How densely can fermions fill a Landau level with some angular momenta forbidden?

Fermions with two flavours occupy one Landau level of the infinite plane, with magnetic length 1, and m is a pair's relative angular momentum. We bound the greatest filling ν, in particles per flux quantum, at which (a) no pair has m = 1 or 4; (b) no pair has m = 1, 4 or 5; (c) no pair has m = 0, 1, 2, 3 or 4.

Ceilings on ν are rounded up, and ratios come from the printed numbers.

The guiding centres Rⱼ have a structure factor s = ⟨|Σⱼ exp(ik·Rⱼ)|²⟩/N ≥ 0, averaged over angles and without the mean density's peak. Write x = k² and [f] = ∫s f exp(−x/2) dx. A particle has on average aₘ = 2ν − 2(−1)ᵐ + [Lₘ] ≥ 0 partners of relative angular momentum m, with Laguerre's Lₘ(x). Swapping a pair's flavours gives −(−1)ᵐ, so the SU(2) generators' structure factor, also nonnegative, has moments [Lₘ]′ = 3 − (3/2)aₘ for even m and −3 + (1/2)aₘ for odd m. A nonnegative function has a nonnegative moment, and adding amplitudes until only ν is left caps ν. Interval arithmetic proves each inequality for all x ≥ 0.

(a) a₁ = a₄ = 0. Laughlin's Π(zᵢ − zⱼ)³, in one flavour, reaches ν = 1/3.
W = 0.543L₀ + 0.2405L₁ + 0.168L₂ − 0.0235L₃ + 0.0735L₄ = 1.0015 − 0.8x + 0.5385x²/2 − 0.2705x³/6 + 0.0735x⁴/24 ≥ 0
Y = 0.362L₀ + 0.185L₁ + 0.112L₂ + 0.047L₃ + 0.013L₄ = 0.719 − 0.602x + 0.331x²/2 − 0.099x³/6 + 0.013x⁴/24 ≥ 0

x | 0.5 | 1 | 2 | 3 | 4.5 | 7 | 12.4
W | 0.663 | 0.429 | 0.167 | 0.056 | 0.001 | 0.484 | 18.93
Y | 0.457 | 0.267 | 0.054 | 0.001 | 0.080 | 0.256 | 0.048

So 0 ≤ [W] + [Y]′ = 1.9 − 2.003ν, and ν ≤ 0.9486.

(b) a₁ = a₄ = a₅ = 0. Halperin's state, with powers 7 (like) and 6 (unlike), reaches ν = 2/13.
W = 0.543L₀ + 0.2405L₁ + 0.168L₂ − 0.0235L₃ + 0.0735L₄ = 1.0015 − 0.8x + 0.5385x²/2 − 0.2705x³/6 + 0.0735x⁴/24 ≥ 0
Y = 0.362L₀ + 0.185L₁ + 0.112L₂ + 0.047L₃ + 0.013L₄ = 0.719 − 0.602x + 0.331x²/2 − 0.099x³/6 + 0.013x⁴/24 ≥ 0

x | 0.5 | 1 | 2 | 3 | 4.5 | 7 | 12.4
W | 0.663 | 0.429 | 0.167 | 0.056 | 0.001 | 0.484 | 18.93
Y | 0.457 | 0.267 | 0.054 | 0.001 | 0.080 | 0.256 | 0.048

So 0 ≤ [W] + [Y]′ = 1.9 − 2.003ν, and ν ≤ 0.9486.

(c) a₀ = a₁ = a₂ = a₃ = a₄ = 0. Laughlin's Π(zᵢ − zⱼ)⁵, in one flavour, reaches ν = 1/5.
W = 0.459L₀ + 0.2495L₁ + 0.1665L₂ + 0.083L₃ + 0.0425L₄ = 1.0005 − 1.0015x + 0.6705x²/2 − 0.253x³/6 + 0.0425x⁴/24 ≥ 0
Y = 0.002L₀ − 0.001L₁ + 0.001L₂ + 0.001L₄ = 0.003 − 0.005x + 0.007x²/2 − 0.004x³/6 + 0.001x⁴/24 ≥ 0

x | 0.5 | 1.2 | 2.5 | 4 | 6.8 | 9.5 | 15
W | 0.578 | 0.212 | 0.002 | 0.113 | 0.220 | 0.013 | 8.745
Y | 0.001 | 0.001 | 0.004 | 0.007 | 0.010 | 0.039 | 0.575

So 0 ≤ [W] + [Y]′ = 0.686 − 2.001ν, and ν ≤ 0.3429.

Optimized ceilings on ν follow, first from the pair constraints up to a given m, and last with one group of them left out.

Constraints | (a) | (b) | (c) | Time
m ≤ 4 | 0.9471 | – | 0.3334 | 0.04 s
m ≤ 5 | 0.9471 | 0.9471 | 0.3334 | 0.05 s
m ≤ 7 | 0.9104 | 0.8840 | 0.3334 | 0.06 s
m ≤ 11 | 0.9013 | 0.8663 | 0.3240 | 0.1 s
m ≤ 15 | 0.9010 | 0.8637 | 0.3223 | 0.2 s
m ≤ 19 | 0.9009 | 0.8589 | 0.3222 | 0.2 s
m ≤ 18 without aₘ ≥ 0 | 0.9256 | 0.8797 | 0.3334 | –
m ≤ 19 without the flavour channel | none found | none found | 0.3222 | –

So the greatest filling lies (a) between 1/3 and 0.9009, a ratio of 2.70; (b) between 2/13 and 0.8589, a ratio of 5.58; (c) between 1/5 and 0.3222, a ratio of 1.61. With pair constraints alone, the relaxations' optima begin with these uncertified amplitudes, where 0 means under 0.0005:

m | 0 | 1 | 2 | 3 | 4 | 5 | 6 | 7 | 8 | 9
(a) aₘ | 1.11 | 0 | 1.59 | 5.81 | 0 | 2.57 | 0 | 1.86 | 2.64 | 1.47
(b) aₘ | 0.77 | 0 | 2.22 | 6.19 | 0 | 0 | 0 | 0.91 | 1.55 | 6.55
(c) aₘ | 0 | 0 | 0 | 0 | 0 | 5.26 | 0.70 | 0 | 0 | 0